Pairing of 6 active neutrons in the orbits above ⁹⁰Zr: quasi-spin bounds

Above a frozen core, the model keeps five levels (d5/2, s1/2, d3/2, g7/2, h11/2) at ε = 0, 1.2, 2, 2.2, 2.9 MeV, with room for Ω = 3, 1, 2, 4, 6 time-reversed pairs. All 6 neutrons are paired (seniority 0). With p_j pairs in level j, and S₊ = Σ S_j₊ creating a pair in any state,
H = 2.4 p₂ + 4 p₃ + 4.4 p₄ + 5.8 p₅ − G S₊S₋, G = 0.2 MeV.
Bound the lowest energy E in this sector.

Bounds are rounded outwards (lower ones down, upper ones up), and the terms that go into them to the safe side. Gaps come from the printed numbers, unless stated otherwise.

The levels are quasi-spins 3/2, 1/2, 1, 2, 3, with S_j₊S_j₋ = p_j(Ω_j − p_j + 1). The Fermi sea p = (3, 0, 0, 0, 0) gives E ≤ 0 − 0.2·(3·1) = −0.6. The total quasi-spin is ≤ 8, so its Casimir gives S₊S₋ ≤ 3·14 = 42 and E ≥ 0 − 0.2·42 = −8.4. The state φ that attains 42 fills each level to 3/16, and has energy (3/16)·62.8 − 8.4 ≤ 3.375.

Pair vibrations (RPA). Close the lowest level, with three pairs and energy 0. Let b = S_j₋/√Ω_j above and S_j₊/√Ω_j below. Then b†b is at most the number of excitations and [b, b†] ≤ 1, so Bogoliubov's sum of squares for true bosons, if stable, still bounds H from below. Give the bosons the coupling 0.15, and bound the other 0.05 of G by the Casimir. The modes solve
3/z + 1/(2.4 − z) + 2/(4 − z) + 4/(4.4 − z) + 6/(5.8 − z) = 1/0.15.
At z = 1.1084 the left side is at most 2.70661 + 0.77424 + 0.69166 + 1.21522 + 1.27889 < 1/0.15, so this chemical potential is stable, and the root below that is ≤ 1.1084. Its shift from the closed level gives the zero-point energy, so E ≥ 0 − (1.1084 − 0) − 0.05·42 ≥ −3.209.

Barta. No off-diagonal element of H is positive, so E is at least the least local energy Hψ/ψ of any ψ > 0. With the amplitude Π x_j^p_j on each placement of the 3 pairs, Hψ/ψ = Σ 2ε_j p_j − G[3 + (Σ p_j/x_j)(Σ (Ω_j − p_j) x_j)]. For x = 1, 0.307, 0.216, 0.2, 0.159, the five lowest of the 29 fillings p and the highest are
(0, 0, 0, 0, 3): 17.4 − 0.2·(3 + 18.868·5.016) ≥ −2.129
(0, 1, 2, 0, 0): 10.4 − 0.2·(3 + 12.5166·4.754) ≥ −2.101
(3, 0, 0, 0, 0): 0 − 0.2·(3 + 3·2.493) ≥ −2.096
(0, 1, 1, 1, 0): 10.8 − 0.2·(3 + 12.887·4.77) ≥ −2.095
(0, 0, 0, 1, 2): 16 − 0.2·(3 + 17.5787·4.975) ≥ −2.091
(2, 0, 0, 0, 1): 5.8 − 0.2·(3 + 8.2894·3.334) ≥ −0.328
So E ≥ −2.129.

Two-level pieces. Write H as a sum of four pieces, each with one step of the spectrum and a share of G, so that E is at least the sum of their minima. With q pairs above level k, a piece is tridiagonal in q, for two quasi-spins that Perron–Frobenius makes maximal.
k | piece | quasi-spins | q | lowest ≥
1 | 2.4 q − 0.116 S₊S₋ | 3/2, 13/2 | 0 to 3 | −0.9700
2 | 1.6 q − 0.07 S₊S₋ | 2, 6 | 0 to 3 | −0.8322
3 | 0.4 q − 0.012 S₊S₋ | 3, 5 | 0 to 3 | −0.1980
4 | 1.4 q − 0.002 S₊S₋ | 5, 3 | 0 to 3 | −0.0485
Piece 1 has diagonal (−0.348, 0.428, 1.668, 3.372) and off-diagonal −0.116·(√39, √96, √99). Shifted by 0.9700, its pivots are 0.622, 0.554, 0.308, 0.010 > 0.
Piece 2 has diagonal (−0.42, 0.34, 1.38, 2.7) and off-diagonal −0.07·(√72, √132, √120). Shifted by 0.8322, its pivots are 0.412, 0.316, 0.167, 0.018 > 0.
Piece 3 has diagonal (−0.144, 0.16, 0.512, 0.912) and off-diagonal −0.012·(√120, √180, 12). Shifted by 0.1980, its pivots are 0.0540, 0.0380, 0.0279, 0.37 > 0.
Summing all four, E ≥ −2.049.

Cauchy–Schwarz. With weights w = 0.369, 0.099, 0.111, 0.199, 0.222 of sum 1, S₊S₋ ≤ Σ S_j₊S_j₋/w_j, so H ≥ Σ f_j(p_j) with convex f_j:
f₁ = −(0.2/0.369) p(4 − p), increments −1.626, −0.542, 0.542
f₂ = 2.4 p − (0.2/0.099) p(2 − p), increments 0.380
f₃ = 4 p − (0.2/0.111) p(3 − p), increments 0.396, 4.000
f₄ = 4.4 p − (0.2/0.199) p(5 − p), increments 0.380, 2.390, 4.400, 6.410
f₅ = 5.8 p − (0.2/0.222) p(7 − p), increments 0.395, 2.196, 3.998, 5.800, 7.602, 9.404
The 3 smallest increments end at 0.380 (next: 0.380) and give p = (2, 1, 0, 0, 0), so E ≥ −2.1681 + 0.3797 + 0 + 0 + 0 ≥ −1.789.

The projected BCS state (S₁₊ + 0.22 S₂₊ + 0.14 S₃₊ + 0.12 S₄₊ + 0.094 S₅₊)³|0⟩/3! has a squared norm of about 1.65, the t³ coefficient of (1 + t)³ (1 + 0.0484 t) (1 + 0.0196 t)² (1 + 0.0144 t)⁴ (1 + 0.008836 t)⁶. It has ⟨p⟩ ≈ 2.57, 0.102, 0.0844, 0.125, 0.115 and, from unrounded values, Σ 2ε_j⟨p_j⟩ ≤ 1.79888 and ⟨S₊S₋⟩ ≥ 16.15389, so E ≤ 1.79888 − 0.2·16.15389 ≤ −1.4318. Barta's least and greatest local energies Hψ/ψ for a converged ψ > 0 (29 components, 20 ms) give −1.4617 ≤ E ≤ −1.4616, with ⟨p⟩ ≈ 2.56, 0.104, 0.0813, 0.136, 0.119. That upper bound is a gain of 0.8616 MeV on the sea, of which this projected state misses 3.5%.

The column G = 0.2 gives the gap from each lower bound above to −1.4616, as a share of that gain. The other two use their own gains, and retuned, unrounded bounds.
method | G = 0.05 | G = 0.2 | G = 0.8 | time
Casimir | 7572% | 805% | 53% | <1 ms
bosons | 3.6% | 203% | 25% | 0.1 s
Barta | 181% | 77% | 1.0% | 30 ms
two-level pieces | 127% | 68% | 1.9% | 60 ms
Cauchy–Schwarz | 0.12% | 38% | 25% | 40 ms